Barta's bound for the XXZ model on a 16-site fragment of the square lattice

For 16 spins 1/2, H = Σ (SᵢˣSⱼˣ + SᵢʸSⱼʸ + 0.5 SᵢᶻSⱼᶻ) over 23 bonds: the path 1–2–…–5, 2–6, 3–7, 4–8, 5–9, 6–7, 6–10, 7–8, 7–11, 8–9, 8–12, 9–13, 10–11, 10–14, 11–12, 11–15, 12–13, 12–16, 14–15, 15–16. Bound the lowest energy E with total Sᶻ = 0, and the step from E to the lowest energy with Sᶻ = 1.

Bounds are rounded outwards (lower ones down, upper ones up) unless marked “about”, and the stars' minima are rounded down. Errors and the step's range come from the printed bounds.

Rotating the sublattice {2,4,7,9,10,12,15} by π about z (Marshall) makes every exchange element −1/2, so E ≥ min Hψ/ψ for any ψ > 0 on the 12,870 configurations with 8 spins down. If a counts antiparallel bonds, ψ = 1 has Hψ/ψ = 2.875 − 0.75a. As a is at most 22 and averages 23×2×8×8/(16×15) = 184/15, −13.625 ≤ E ≤ −6.325.

Take ψ = tᵃ with t = 1.19. Exchanging an antiparallel bond's spins adds −½t^(the change in a) to the diagonal energy. The worst configuration at each a:
a | configurations | down spins of the worst | Hψ/ψ
22 | 2 | {1,2,4,7,9,10,12,15} | −2.625 − ½(2t⁻² + 6t⁻³ + 4t⁻⁴ + 6t⁻⁵ + 4t⁻⁶) ≥ −8.071
21 | 8 | {1,3,5,6,8,11,13,14} | −2.375 − ½(t⁻¹ + 2t⁻² + 5t⁻³ + 6t⁻⁴ + 5t⁻⁵ + 2t⁻⁶) ≥ −7.881
20 | 12 | {1,3,5,6,8,11,13,15} | −2.125 − ½(2t + t⁻¹ + 4t⁻² + 3t⁻³ + 5t⁻⁴ + 4t⁻⁵ + t⁻⁶) ≥ −8.299
19 | 44 | {1,3,4,6,9,10,12,15} | −1.875 − ½(2t + 4t⁻¹ + 3t⁻² + 6t⁻³ + 4t⁻⁴) ≥ −8.583
18 | 114 | {1,3,6,8,9,10,12,15} | −1.625 − ½(2t + 1 + 4t⁻¹ + 6t⁻² + 4t⁻³ + t⁻⁴) ≥ −8.551
17 | 248 | {1,3,5,6,9,11,12,15} | −1.375 − ½(4t + 2 + 2t⁻¹ + 5t⁻² + 2t⁻³ + 2t⁻⁴) ≥ −8.453
16 | 552 | {2,4,6,8,9,10,12,15} | −1.125 − ½(t⁴ + t³ + 3 + 5t⁻¹ + 3t⁻² + 3t⁻³) ≥ −8.521
15 | 1040 | {2,3,5,9,10,11,12,15} | −0.875 − ½(t⁴ + 3t + 5 + 4t⁻¹ + 2t⁻²) ≥ −8.550
14 | 1572 | {1,3,5,7,11,12,13,14} | −0.625 − ½(t³ + 3t² + 3t + 3 + 4t⁻¹) ≥ −8.558
13 | 2124 | {1,3,5,7,9,10,11,15} | −0.375 − ½(t⁶ + t² + 5t + 4 + 2t⁻¹) ≥ −8.319
12 | 2436 | {1,3,4,10…14} | −0.125 − ½(t⁴ + t³ + 3t² + 5t + 2) ≥ −8.070
11 | 1984 | {1,4,5,8,10,11,12,14} | 0.125 − ½(2t⁴ + 5t² + 4t) ≥ −7.801
10 | 1394 | {1,6…12} | 0.375 − ½(3t⁵ + t³ + 2t² + t + 2 + t⁻¹) ≥ −7.479
9 | 804 | {5…12} | 0.625 − ½(2t⁵ + t⁴ + 2t³ + t² + 2t + 1) ≥ −6.848
8 | 350 | {2,3,6,7,10,11,12,13} | 0.875 − ½(t⁵ + 2t⁴ + 2t³ + 3t²) ≥ −6.133
7 | 132 | {6…13} | 1.125 − ½(3t⁵ + 2t⁴ + 2t³) ≥ −6.146
6 | 38 | {1…6,10,14} | 1.375 − ½(2t⁵ + 4t³) ≥ −4.382
5 | 16 | {2…9} | 1.625 − ½(2t⁶ + t⁴ + t³ + t²) ≥ −3.769
So E ≥ −8.583. Raising t worsens the row a = 14, and lowering it a = 19. Numerically, those values of a hold 15% and 5.2% of the true state's weight.

For comparison, a star of d bonds with Sᶻ = m has its lowest level at −Δ/4 − ½√((d+1)²/4 + (Δ² − 1)m²) if |m| ≤ (d − 1)/2, where Δ = 0.5 is the zz coupling. Its polarized states, at Δd/4, lie higher. H is the sum of the stars of 3 and 4 bonds around {2,4,7,9,10,12,15}, with the minima −0.125 − 4/4 and −0.125 − ½√(2.5² − 0.75×0.5²), so E ≥ −5×1.125 − 2×1.357 = −8.339.

The eigenvector certifies −7.55575 ≤ E ≤ −7.55574. Barta's and Rayleigh's bounds, each optimized, with parameters counted after symmetry and errors relative to that upper end:
  tᵃ (1 parameter): −8.567 (13%) and −7.321 (3.1%)
  a factor per bond (12 parameters, 0.1 s): −8.285 (9.7%) and −7.414 (1.9%)
  + pairs at distance 2 (31 parameters, 0.5 s): −7.992 (5.8%) and −7.517 (0.51%)
  + all pairs (56 parameters, 1 s): −7.844 (3.8%) and −7.538 (0.23%)
Rayleigh's best t is about 1.268, and at its unrounded value Barta's bound is about −9.2.

With 7 spins down, such functions give [−7.759, −7.399]. So by them alone the step lies between −7.759 + 7.538 = −0.221 and −7.399 + 7.844 = 0.445, which doesn't even show its sign. That sector's eigenvector certifies [−7.42812, −7.42811], and the two eigenvectors narrow the difference to [0.12762, 0.12764].